17 strictly correlated electrons in a dome-shaped dot

In the continuous plane, 17 electrons have a density ρ ∝ (1 − r²/4)² for r < 2. Pairs at distance d repel with w = 1/d. V is the least mean repulsion of any plan, a joint distribution of the 17 positions with density ρ.

Bounds on V are rounded outwards (lower ones down, upper ones up), and percentages come from the printed numbers unless stated otherwise.

A first bound uses only ∫r²ρ = 17·1 = 17. As Σ_{i<j} d² = 17Σ|r_i|² − |Σr_i|², the mean d² of the 136 pairs is at most (1/8)·17 = 2.125, and since w is falling and convex in d², V is at least 136 times w at that d²: V ≥ 93.

Upper bounds. The mean number N(r) within r is 1, 2, … at r = 0.283, 0.404, 0.501, 0.585, 0.662, 0.735, 0.805, 0.874, 0.943, 1.01, 1.08, 1.16, 1.24, 1.33, 1.43, 1.56. Cut ρ into 1700 thin annuli of equal weight, deal them into 100 equally likely configurations, optimize each one's angles and rotate it at random. Placing electrons at N(r) = t, 1 + t, 2 + t, … for 0 < t < 1 gives V ≤ 124.685, the zigzag t, 2 − t, 2 + t, 4 − t, 4 + t, … gives 124.520, and annealing the deal gives 124.416 (8 s).

Lower bounds. Suppose w ≥ g = u(r) + u(r′) + Σ_{l≤L} K_l(r, r′) cos lθ at all radii and mutual angles θ, where each kernel K_l is positive semidefinite. Summed over all pairs and self-pairs, its term is a sum of squared multipole moments, which average at least those of ρ (zero for l > 0). So V ≥ 16∫ρu + ½∬ρρK₀ − ½Σ∫ρK_l(r, r). A semidefinite program finds g in 20 radial splines, and interval arithmetic checks it everywhere, lowering it slightly where needed. Gaps to the best plan are relative to its repulsion:
L | unknowns | V ≥ | gap | time | g at r = r′ = 0.91
0 | 210 | 83.439 | 33% | 4 s | 0.549
1 | 420 | 107.582 | 14% | 5 s | 0.775 + 0.340 cos θ
2 | 630 | 117.026 | 5.9% | 5 s | 0.909 + 0.534 cos θ + 0.175 cos 2θ
3 | 840 | 121.206 | 2.6% | 8 s | 0.999 + 0.671 cos θ + 0.283 cos 2θ + 0.100 cos 3θ
4 | 1050 | 123.072 | 1.1% | 7 s | 1.063 + 0.772 cos θ + 0.367 cos 2θ + 0.166 cos 3θ + 0.057 cos 4θ
6 | 1470 | 124.211 | 0.16% | 11 s | 1.135 + 0.891 cos θ + 0.465 cos 2θ + 0.245 cos 3θ + 0.121 cos 4θ + 0.052 cos 5θ + 0.016 cos 6θ
8 | 1890 | 124.307 | 0.088% | 14 s | 1.155 + 0.923 cos θ + 0.493 cos 2θ + 0.270 cos 3θ + 0.141 cos 4θ + 0.068 cos 5θ + 0.028 cos 6θ + 0.009 cos 7θ + 0.001 cos 8θ
12 | 2730 | 124.312 | 0.084% | 30 s | 1.154 + 0.922 cos θ + 0.492 cos 2θ + 0.269 cos 3θ + 0.141 cos 4θ + 0.068 cos 5θ + 0.028 cos 6θ + 0.009 cos 7θ + 0.002 cos 8θ
Terms of g under 0.0005 in size are left out.

So 124.312 ≤ V ≤ 124.416. What follows is uncertified. In the best plan, multipole fluctuations account for 5% of the unrounded gap (l = 0), 7% (l = 1), 5% (l = 2), 9% (l = 3), 4% (l = 4) and 5% (l = 6). The rest is any other l, w − g on the plan's pairs, and discretization.

The bound's derivative approximates the Kantorovich potential v = δV/δρ; a trap −v would balance the repulsion. The last three columns are averages over the best plan, for an electron at r and for the count within r:
r | N(r) | ρ | v − v(1.8) | r² × outward force | distance to nearest neighbour | count's variance
0.13 | 0.21 | 4.0 | 11.8 | 0.03 | 0.51 | 0.2
0.22 | 0.61 | 4.0 | 11.6 | 0.15 | 0.52 | 0.2
0.44 | 2.35 | 3.7 | 10.6 | 1.12 | 0.54 | 0.4
0.59 | 4.06 | 3.4 | 9.66 | 2.53 | 0.56 | 0.4
0.73 | 5.93 | 3.0 | 8.56 | 4.46 | 0.56 | 0.6
0.85 | 7.65 | 2.7 | 7.50 | 6.62 | 0.56 | 0.3
0.97 | 9.40 | 2.4 | 6.38 | 8.94 | 0.61 | 0.3
1.1 | 11.23 | 2.0 | 5.14 | 11.43 | 0.64 | 0.8
1.2 | 12.54 | 1.7 | 4.22 | 12.85 | 0.66 | 0.8
1.4 | 14.74 | 1.1 | 2.55 | 15.06 | 0.74 | 0.9
1.6 | 16.21 | 0.53 | 1.15 | 16.15 | 0.82 | 0.3
1.8 | 16.88 | 0.15 | 0 | 16.75 | 0.99 | 0.1

How closely the rounded series for g follow w at r = r′ = 0.91 (rounded and not yet lowered, they can slightly exceed it):
θ | w | L = 1 | L = 2 | L = 4 | L = 12
15° | 4.210 | 1.103 | 1.576 | 2.272 | 2.746
30° | 2.123 | 1.069 | 1.459 | 1.887 | 2.032
45° | 1.436 | 1.015 | 1.287 | 1.435 | 1.435
60° | 1.099 | 0.945 | 1.089 | 1.071 | 1.095
75° | 0.903 | 0.863 | 0.896 | 0.856 | 0.903
90° | 0.777 | 0.775 | 0.734 | 0.753 | 0.777
105° | 0.693 | 0.687 | 0.619 | 0.691 | 0.692
120° | 0.634 | 0.605 | 0.555 | 0.631 | 0.634
150° | 0.569 | 0.481 | 0.534 | 0.549 | 0.569
180° | 0.549 | 0.435 | 0.550 | 0.549 | 0.549

Each program's dual is a relaxed pair distribution. In any plan 17 + 2⟨Σ_{i<j} cos lθ⟩ is a mean square, but these distributions need to keep it nonnegative only for l ≤ L:
l | L = 1 | L = 2 | L = 4 | L = 12 | plan
1 | 0.1 | 0.2 | 0.2 | 0.1 | 0.1
2 | −247 | 0.7 | 1.1 | 1.4 | 1.6
3 | 63 | −234 | 0.4 | 1.9 | 1.0
4 | 266 | 77 | 6 | 0.6 | 1.2
5 | −56 | 40 | −184 | 9 | 6
6 | −207 | 231 | 98 | 14 | 14